Bounds on the charge gap of a C₁₂H₁₀ hydrocarbon with two pentagons in the Hubbard model

The molecule is C₁₂H₁₀, with the SMILES C=C1C=CC(=C)C1=C1C=CC=C1. Its 12 carbons, numbered in that order, have one π orbital each, and the 13 bonds are 1–2–3–4–5–6, 7–8–9–10–11–12, 2–7, 5–7 and 8–12. The Hamiltonian is H = −t Σ hᵢⱼ + U Σ nᵢ↑nᵢ↓, where hᵢⱼ = Σσ (c†ᵢσ cⱼσ + h.c.) hops along a bond. Here t = 1 and U = 4, so energies are in units of t.

E(N) is the lowest energy of this finite lattice model with N π electrons and any spin. We bound Δ = E(13) + E(11) − 2E(12), the model's ionization energy less its electron affinity.

Bounds are rounded outwards (lower ones down, upper ones up). Differences and percentages come from the printed numbers.

The Hückel levels are −2.4000, −1.9469, −1.2470, −1, −0.6180, −0.5017, 0.1281, 0.4450, 1.4994, 1.6180, 1.8019 and 2.2211, so 12 free electrons close a shell below a gap of 0.6298. Atom by atom, the frontier orbitals are (0.39, 0.20, −0.39, −0.39, 0.20, 0.39, 0.10, −0.34, −0.14, 0.27, 0.27, −0.14) at −0.5017 and (0.48, −0.06, 0.05, 0.05, −0.06, 0.48, −0.52, 0.19, 0.25, −0.22, −0.22, 0.25) at 0.1281.

energy | N = 11 | N = 12 | N = 13 | second difference
free electrons | −14.9255 | −15.4272 | −15.2991 | 0.6298
least interaction energy | 0 | 0 | 4 | 4
best determinant found (upper bounds) | −6.501 | −5.352 | −2.718 | 1.485
Lanczos vector (upper bounds) | −8.154 | −7.011 | −4.500 | 1.368

The Lanczos vectors have spins 1/2, 0 and 1/2. To prove Δ > 0, lower bounds on E(11) and E(13) must add up to more than 2×(−7.011) = −14.022. For each N we minimize ⟨H⟩ over moments for which ⟨A†B⟩ is a positive semidefinite matrix and ⟨A†(Σnᵢ − N)⟩ = 0, averaging over the four permutations of the atoms that preserve H, and verify the dual solution in interval arithmetic. For N = 11 and 13 every multiplet has a member with total Sᶻ = ½, so that is fixed too. Rung 0 draws A and B from 1, cᵢσ, nᵢ, nᵢ↑nᵢ↓, cᵢ↑cᵢ↓ and the spins Sᵢ, and each later rung adds a family, all together with adjoints, spin-rotated images and i ↔ j.

rung | added | most moments | seconds | E(11) ≥ | E(12) ≥ | E(13) ≥ | Δ ≥ | Δ ≤
0 | – | 396 | 0.7 | −14.888 | −15.164 | −11.297 | −12.163 | 17.674
1 | nᵢ↓cᵢ↑ on the 12 atoms | 566 | 1 | −9.675 | −8.385 | −5.837 | −1.490 | 4.116
2 | Sᶻᵢcⱼ↑ + S⁻ᵢcⱼ↓ on the 13 bonds | 1232 | 5.1 | −8.939 | −7.600 | −5.154 | −0.071 | 2.546
3 | Sᶻᵢcₖ↑ + S⁻ᵢcₖ↓ on the 18 pairs i, k two bonds apart | 2851 | 39 | −8.728 | −7.320 | −4.885 | 0.409 | 1.986
4 | c†ⱼ↓cᵢ↑cᵢ↓ on the 13 bonds | 4312 | 99 | −8.691 | −7.310 | −4.859 | 0.472 | 1.966

Rung 3 is the first to prove Δ > 0. By the last, 12 electrons are favoured over both 11 and 13 for every chemical potential between −7.011 + 8.691 = 1.680 and −4.859 + 7.011 = 2.152. The last brackets on the three energies are 0.537, 0.299 and 0.359 wide, which makes that on Δ 1.494 wide, or 109% of the trial states' |Δ|.

Rung 3 gives these bounds when it is told less about the sector.

rung 3 with | E(11) ≥ | E(12) ≥ | E(13) ≥ | Δ ≥ | Δ ≤
no condition on Sᶻ | −8.750 | −7.320 | −4.911 | 0.361 | 1.986
only ⟨Σnᵢ⟩ = N | −8.750 | −7.320 | −4.911 | 0.361 | 1.986

These are some of the last rung's uncertified moments, with the symmetry-averaged trial states' in brackets.

moment | N = 11 | N = 12 | N = 13
⟨n₁⟩ | 0.925 (0.934) | 0.992 (0.992) | 1.042 (1.017)
⟨n₂⟩ | 0.910 (0.934) | 0.995 (0.995) | 1.064 (1.034)
⟨n₃⟩ | 0.931 (0.978) | 1.002 (1.003) | 1.057 (1.024)
⟨n₇⟩ | 0.876 (0.835) | 0.994 (0.981) | 1.095 (1.088)
⟨n₈⟩ | 0.899 (0.907) | 0.996 (0.986) | 1.124 (1.167)
⟨n₉⟩ | 0.917 (0.868) | 1.011 (1.020) | 1.117 (1.152)
⟨n₁₀⟩ | 0.930 (0.916) | 1.005 (1.006) | 1.111 (1.145)
Σ⟨nᵢ↑nᵢ↓⟩ | 0.854 (0.971) | 1.181 (1.223) | 1.915 (2.019)

For other values of U rung 2 gives:

U | E(11) | E(12) | E(13) | Δ ≥ | trial Δ | Δ ≤
1 | [−12.731, −12.569] | [−12.698, −12.605] | [−12.116, −12.018] | 0.363 | 0.623 | 0.809
2 | [−11.112, −10.706] | [−10.557, −10.271] | [−9.436, −9.149] | −0.006 | 0.687 | 1.259
8 | [−6.779, −5.707] | [−4.574, −3.995] | [1.145, 2.094] | 2.356 | 4.377 | 5.535
16 | [−5.197, −4.107] | [−2.415, −2.078] | [10.804, 11.802] | 9.763 | 11.851 | 12.525